Completing the square for a well between two plateaus

(a) A particle on the line has H = −d²/dx² + V with V = 60 tanh⁴x − (1/4) tanh³x (ħ²/2m = 1). E₀ is its lowest energy. Bound E₀ from below by factorizing H, and from above by a trial state.
(b) As in (a), with V = 60 tanh⁴x − 4 tanh³x.
(c) As in (a), with V = 60 tanh⁴x − 9 tanh³x.

Bounds are rounded outwards (lower ones down, upper ones up). Gaps, and the percentages by which bounds miss, come from the rounded numbers as printed.

(a) Put t = tanh x ∈ (−1, 1), so that t′ = 1 − t² and V = 60t⁴ − t³/4, which tends to 241/4 on the left and 239/4 on the right.

For real W(x), integrating ‖ψ′ + Wψ‖² by parts gives H = A†A + U, with A = d/dx + W and U = V + W′ − W². As A†A ≥ 0, E₀ ≥ inf U, and a number lies under U if the difference can be written with no negative term.

With W = at, U = 60t⁴ − t³/4 − (a² + a)t² + a, and inf U is largest near a = 3.43. For W = 3t,
  W′ = 3 − 3t² and W² = 9t²
  U = 60t⁴ − t³/4 − 12t² + 3
  U − 7/3 = 60t⁴ − t³/4 − 12t² + 2/3 = 60(t² − t/480 − 1/10)² + (1 − t)(t/3840 + 97/3840) + 53/1280 ≥ 0
so E₀ ≥ 7/3 > 2.333.

With W = bt³ + at, U = −b²t⁶ + (−2ab − 3b + 60)t⁴ − t³/4 + (−a² − a + 3b)t² + a, and inf U is largest near a = 3.45 and b = 4.06. For W = 4t³ + 41t/12,
  W′ = −12t⁴ + 103t²/12 + 41/12 and W² = 16t⁶ + 82t⁴/3 + 1681t²/144
  U = −16t⁶ + 62t⁴/3 − t³/4 − 445t²/144 + 41/12
  U − 49/15 = −16t⁶ + 62t⁴/3 − t³/4 − 445t²/144 + 3/20 = (t − 3/10)²[(t + 3/10)²[16(t + 1)(1 − t) + 193/150] + (1/2)(t + 1/20)² + 1741/180000] + t²/8 + (77t/37500 + 1799/200000) ≥ 0
so E₀ ≥ 49/15 > 3.266.

Upper bound. The mean energy of any trial state is at least E₀. Take ψ = φ = sech⁵x, so that ψ′/φ = −5t. Averaging over the normalized φ², (n + 10)⟨tⁿ⁺¹⟩ = n⟨tⁿ⁻¹⟩, so ⟨t²⟩ = 1/11, ⟨t³⟩ = 0 and ⟨t⁴⟩ = 3/143. Then
  kinetic = ⟨25t²⟩ = 25/11
  potential = ⟨60t⁴ − t³/4⟩ = 180/143
and E₀ ≤ 25/11 + 180/143 = 505/143 < 3.532.

So 3.266 ≤ E₀ ≤ 3.532, a gap of 7.7% of the zero-point energy. Numerically (uncertified) E₀ ≈ 3.4720. On the same scale the lower bounds 2.333 and 3.266 miss it by 33% and 5.9%, and the upper by 1.7%. In the numerical state, and for the last W, ⟨A†A⟩ makes up 3% of E₀ − 49/15 and ⟨U − 49/15⟩ the other 97%.

(b) Put t = tanh x ∈ (−1, 1), so that t′ = 1 − t² and V = 60t⁴ − 4t³, which tends to 64 on the left and 56 on the right.

With W = at, U = 60t⁴ − 4t³ − (a² + a)t² + a, and inf U is largest near a = 3.25. For W = 3t,
  W′ = 3 − 3t² and W² = 9t²
  U = 60t⁴ − 4t³ − 12t² + 3
  U − 11/5 = 60t⁴ − 4t³ − 12t² + 4/5 = (t − 7/20)²[60(t + 19/60)² + 7/30] + (t − 7/50)² + 591/40000 ≥ 0
so E₀ ≥ 11/5 = 2.2.

With W = bt³ + at, U = −b²t⁶ + (−2ab − 3b + 60)t⁴ − 4t³ + (−a² − a + 3b)t² + a, and inf U is largest near a = 3.27 and b = 4.00. For W = 4t³ + 19t/6,
  W′ = −12t⁴ + 53t²/6 + 19/6 and W² = 16t⁶ + 76t⁴/3 + 361t²/36
  U = −16t⁶ + 68t⁴/3 − 4t³ − 43t²/36 + 19/6
  U − 37/12 = −16t⁶ + 68t⁴/3 − 4t³ − 43t²/36 + 1/12 = (t − 1/4)²[(t + 3/20)²[(1 − t)(16t + 96/5) + 134/75] + (41t/375 + 24377/90000)] + (85/2304 − 7t/288) ≥ 0
so E₀ ≥ 37/12 > 3.083.

With W = kt³ + bt + a, U = −k²t⁶ + (−2bk − 3k + 60)t⁴ − (2ak + 4)t³ + (−b² − b + 3k)t² − 2abt + b − a², and inf U is largest near a = −0.0504, b = 3.43 and k = 3.88. For W = 15t³/4 + 7t/2 − 1/16,
  W′ = −45t⁴/4 + 31t²/4 + 7/2 and W² = 225t⁶/16 + 105t⁴/4 − 15t³/32 + 49t²/4 − 7t/16 + 1/256
  U = −225t⁶/16 + 45t⁴/2 − 113t³/32 − 9t²/2 + 7t/16 + 895/256
  U − 16/5 = (t + 3/10)²[(t − 2/5)²[(1 − t)(225t/16 + 135/8) + 117/64] + (743/6400 − t/10)] + (1 − t)(509/32000 − t/64) + 53/128000 ≥ 0
so E₀ ≥ 16/5 = 3.2.

Upper bound. Take ψ = φ = sech⁵x, so that ψ′/φ = −5t. Averaging over the normalized φ², (n + 10)⟨tⁿ⁺¹⟩ = n⟨tⁿ⁻¹⟩, so ⟨t²⟩ = 1/11, ⟨t³⟩ = 0 and ⟨t⁴⟩ = 3/143. Then
  kinetic = ⟨25t²⟩ = 25/11
  potential = ⟨60t⁴ − 4t³⟩ = 180/143
and E₀ ≤ 25/11 + 180/143 = 505/143 < 3.532.

So 3.200 ≤ E₀ ≤ 3.532, a gap of 9.6% of the zero-point energy (3.46). Numerically (uncertified) E₀ ≈ 3.4603. On the same scale the lower bounds 2.200, 3.083 and 3.200 miss it by 36%, 11% and 7.5%, and the upper by 2.1%. In the numerical state, and for the last W, ⟨A†A⟩ makes up 2% of E₀ − 16/5 and ⟨U − 16/5⟩ the other 98%.

(c) Put t = tanh x ∈ (−1, 1), so that t′ = 1 − t² and V = 60t⁴ − 9t³, which tends to 69 on the left and 51 on the right.

With W = at, U = 60t⁴ − 9t³ − (a² + a)t² + a, and inf U is largest near a = 3.01. For W = 3t,
  W′ = 3 − 3t² and W² = 9t²
  U = 60t⁴ − 9t³ − 12t² + 3
  U − 2 = 60t⁴ − 9t³ − 12t² + 1 = (t − 3/8)²[60(t + 3/10)² + 24/25] + (81/400)(t − 13/18)² ≥ 0
so E₀ ≥ 2.

With W = bt³ + at, U = −b²t⁶ + (−2ab − 3b + 60)t⁴ − 9t³ + (−a² − a + 3b)t² + a, and inf U is largest near a = 3.00 and b = 3.93. For W = 15t³/4 + 3t,
  W′ = −45t⁴/4 + 33t²/4 + 3 and W² = 225t⁶/16 + 45t⁴/2 + 9t²
  U = −225t⁶/16 + 105t⁴/4 − 9t³ − 3t²/4 + 3
  U − 23/8 = −225t⁶/16 + 105t⁴/4 − 9t³ − 3t²/4 + 1/8 = (t − 1/3)²[(t + 1/6)²[(1 − t)(225t/16 + 75/4) + 241/64] + (t − 23/48)² + 247/1152] + t²/16 + 1/162 ≥ 0
so E₀ ≥ 23/8 = 2.875.

Upper bound. Take ψ = φ = e^(x/4) (sech x)^(9/2), so that ψ′/φ = 1/4 − 9t/2. Averaging over the normalized φ², (n + 9)⟨tⁿ⁺¹⟩ = n⟨tⁿ⁻¹⟩ + (1/2)⟨tⁿ⟩, so ⟨t⟩ = 1/18, ⟨t²⟩ = 37/360, ⟨t³⟩ = 13/880 and ⟨t⁴⟩ = 1667/63360. Then
  kinetic = ⟨81t²/4 − 9t/4 + 1/16⟩ = 333/160 − 1/8 + 1/16 = 323/160
  potential = ⟨60t⁴ − 9t³⟩ = 1667/1056 − 117/880 = 7633/5280
and E₀ ≤ 323/160 + 7633/5280 = 4573/1320 < 3.465.

So 2.875 ≤ E₀ ≤ 3.465, a gap of 17% of the zero-point energy (3.42). Numerically (uncertified) E₀ ≈ 3.4119. On the same scale the lower bounds 2.000 and 2.875 miss it by 41% and 16%, and the upper by 1.6%. In the numerical state, and for the last W, ⟨A†A⟩ makes up 16% of E₀ − 23/8 and ⟨U − 23/8⟩ the other 84%.